Effective mass along ∇x from the ground state's density, in a hexagonal lattice with plane group p31m

In the infinite continuum, H = −∇² + (∇²√ρ)/√ρ has ground state √ρ, where

ρ = 1 + 0.15 C₁ + 0.15 C₂ − 0.15 C₃ − 0.15 C₄
C₁ = cos x + cos y + cos(x − y)
C₂ = cos(2x − y) + cos(x − 2y) + cos(x + y)
C₃ = sin(2x − y) − sin(x − 2y) − sin(x + y)
C₄ = cos 2x + cos 2y + cos(2x − 2y)

The coordinates are the phases of the reciprocal basis vectors, in which ∇² = ∂x² + ∂x∂y + ∂y². For small k along ∇x the lowest band is φ|k|². Bound φ = m/m*, which is also a mean-field condensate's superfluid fraction at this density.

Bounds are rounded outwards (lower ones down, upper ones up). Percentages come from the printed numbers.

For periodic u, the state √ρ exp(iκ(x + u)) has energy κ²J, where J = ⟨ρ|∇(x + u)|²⟩ is a mean over the cell. The best u is exact to order κ², so φ = min J. Subdividing the cell proves 0.11 ≤ ρ ≤ 1.51, so φ ≥ 0.11. By Cauchy–Schwarz, any conserved current also gives a lower bound. A uniform one gives φ ≥ 1/⟨1/ρ⟩ ≥ 0.75. At fixed x, ρ averages to 1 + 0.15 cos x − 0.15 cos 2x, so the best u(x) gives the harmonic mean of that, φ ≤ 0.975.

Any u has a residual r = ∇·ρ∇(x + u), and correcting it would lower J by exactly ⟨r (−∇·ρ∇)⁻¹ r⟩. Replacing ρ there by its extremes puts the minimum between J − R/0.11 and J − R/1.51, where R = ⟨r (−∇²)⁻¹ r⟩. These 24 waves are needed, with −∇²f = tf:

wave | t | mean square
f₁ = sin x | 1 | 1/2
f₂ = sin y + sin(x − y) | 1 | 1
f₃ = cos(2x − y) − cos(x + y) | 3 | 1
f₄ = sin(2x − y) + sin(x + y) | 3 | 1
f₅ = sin 2x | 4 | 1/2
f₆ = sin 2y + sin(2x − 2y) | 4 | 1
f₇ = cos y − cos(x − y) | 1 | 1
f₈ = cos 2y − cos(2x − 2y) | 4 | 1
f₉ = cos(3x − y) − cos(2x + y) | 7 | 1
f₁₀ = sin(3x − y) + sin(2x + y) | 7 | 1
f₁₁ = cos(3x − 2y) − cos(x + 2y) | 7 | 1
f₁₂ = sin(3x − 2y) + sin(x + 2y) | 7 | 1
f₁₃ = cos(2x − 3y) − cos(x − 3y) | 7 | 1
f₁₄ = sin(2x − 3y) − sin(x − 3y) | 7 | 1
f₁₅ = sin 3x | 9 | 1/2
f₁₆ = cos 3y − cos(3x − 3y) | 9 | 1
f₁₇ = sin 3y + sin(3x − 3y) | 9 | 1
f₁₈ = cos(4x − 2y) − cos(2x + 2y) | 12 | 1
f₁₉ = sin(4x − 2y) + sin(2x + 2y) | 12 | 1
f₂₀ = cos(4x − y) − cos(3x + y) | 13 | 1
f₂₁ = sin(4x − y) + sin(3x + y) | 13 | 1
f₂₂ = cos(4x − 3y) − cos(x + 3y) | 13 | 1
f₂₃ = sin(4x − 3y) + sin(x + 3y) | 13 | 1
f₂₄ = sin 4x | 16 | 1/2

∇x·∇C₁ = −f₁ − 0.5 f₂, ∇x·∇C₂ = −1.5 f₄, ∇x·∇C₃ = 1.5 f₃ and ∇x·∇C₄ = −2 f₅ − f₆. So u = 0 has r = −0.15 f₁ − 0.075 f₂ − 0.225 f₃ − 0.225 f₄ + 0.3 f₅ + 0.15 f₆ and R = 0.15²×(1/2)/1 + 0.075²×1/1 + 0.225²×1/3 + 0.225²×1/3 + 0.3²×(1/2)/4 + 0.15²×1/4 ≈ 0.06750, giving 0.386 ≤ φ ≤ 0.956, which gains nothing from below. Next vary u in f₁, f₃, f₄ and f₅.

−∇·(C₁∇f₁) = (1/4) f₂ + (3/4) f₄ + f₅
−∇·(C₂∇f₁) = (1/4) f₂ + (1/2) f₆ + (5/4) f₁₀
−∇·(C₃∇f₁) = (1/4) f₇ − (1/2) f₈ − (5/4) f₉
−∇·(C₄∇f₁) = (1/2) f₁ + f₁₂ + (3/2) f₁₅
−∇·(C₁∇f₃) = −(3/4) f₇ − (3/2) f₈ + (9/4) f₉ + (9/4) f₁₁
−∇·(C₂∇f₃) = −(3/4) f₃ − (9/4) f₁₆ + 3 f₁₈
−∇·(C₃∇f₃) = (3/4) f₄ − (9/2) f₁₅ − (9/4) f₁₇ + 3 f₁₉
−∇·(C₄∇f₃) = −(3/2) f₉ + (3/2) f₁₃ + 3 f₂₀ + 3 f₂₂
−∇·(C₁∇f₄) = (3/2) f₁ + (3/4) f₂ + 3 f₅ + (3/2) f₆ + (9/4) f₁₀ + (9/4) f₁₂
−∇·(C₂∇f₄) = (3/4) f₄ + (9/2) f₁₅ + (9/4) f₁₇ + 3 f₁₉
−∇·(C₃∇f₄) = (3/4) f₃ − (9/4) f₁₆ − 3 f₁₈
−∇·(C₄∇f₄) = (3/2) f₁₀ + (3/2) f₁₄ + 3 f₂₁ + 3 f₂₃
−∇·(C₁∇f₅) = f₁ + (3/2) f₄ + (5/2) f₁₀ + 3 f₁₅
−∇·(C₂∇f₅) = (1/2) f₂ + 2 f₁₂ + (7/2) f₂₁
−∇·(C₃∇f₅) = (1/2) f₇ + 2 f₁₁ − (7/2) f₂₀
−∇·(C₄∇f₅) = f₆ + 3 f₁₉ + 4 f₂₄

With coefficients c₁, c₃, c₄ and c₅, J = 1 + 0.15 c₁ + 0.45 c₃ + 0.45 c₄ − 0.3 c₅ + 0.4625 c₁² + 0.225 c₁c₄ + 0.15 c₁c₅ + 2.8875 c₃² − 0.225 c₃c₄ + 3.1125 c₄² + 0.45 c₄c₅ + 2 c₅². Near its minimum, u = −0.16 f₁ − 0.08 f₃ − 0.08 f₄ + 0.09 f₅ has J ≈ 0.939 and
r = 0.0025 f₁ − 0.06075 f₂ − 0.003 f₃ + 0.01275 f₄ + 0.1935 f₆ − 0.00825 f₇ − 0.006 f₈ + 0.075 f₉ + 0.00525 f₁₀ + 0.054 f₁₁ − 0.024 f₁₂ − 0.018 f₁₃ − 0.018 f₁₄ + 0.0315 f₁₅ + 0.054 f₁₇ + 0.072 f₁₈ + 0.0405 f₁₉ − 0.08325 f₂₀ − 0.08325 f₂₁ − 0.036 f₂₂ − 0.036 f₂₃ + 0.054 f₂₄.
Then R ≈ 0.0169 (its largest parts being 55% from f₆, 22% from f₂ and 4.8% from f₉), so 0.78 ≤ φ ≤ 0.93. The best u has the symmetry of ∇x·∇ρ, and all such waves up to a cutoff give:

symmetrized waves in u | J ≤ | φ ≥ | φ ≤ | width/(1 − φ) | time
8 with t ≤ 4 | 0.926 | 0.881 | 0.923 | 51% | 0.9 ms
19 with t ≤ 12 | 0.923 | 0.893 | 0.921 | 34% | 0.8 ms
43 with t ≤ 25 | 0.9180 | 0.9138 | 0.9177 | 4.7% | 1 ms
95 with t ≤ 52 | 0.91715 | 0.91684 | 0.91713 | 0.35% | 2 ms
210 with t ≤ 117 | 0.917075 | 0.917058 | 0.917074 | 0.019% | 4 ms
415 with t ≤ 229 | 0.91707075 | 0.91707015 | 0.91707071 | 0.00068% | 32 ms

So 1.09042845 ≤ m*/m ≤ 1.09042913. Second order in ρ − 1 gives 1 − 0.06750, which is provably too high, by about 19% of 1 − φ.

Changing the modulation gives:

ρ | second order | certified φ
1 + 0.075 C₁ + 0.075 C₂ − 0.075 C₃ − 0.075 C₄ | 0.9831 | [0.9820, 0.9821]
1 − 0.075 C₁ − 0.075 C₂ + 0.075 C₃ + 0.075 C₄ | 0.9831 | [0.9835, 0.9836]
1 + 0.15 C₂ − 0.15 C₃ − 0.15 C₄ | 0.9494 | [0.9423, 0.9424]
1 + 0.15 C₁ − 0.15 C₃ − 0.15 C₄ | 0.9494 | [0.9408, 0.9409]
1 + 0.15 C₁ + 0.15 C₂ − 0.15 C₄ | 0.9494 | [0.9412, 0.9413]
1 + 0.15 C₁ + 0.15 C₂ − 0.15 C₃ | 0.9494 | [0.9489, 0.9490]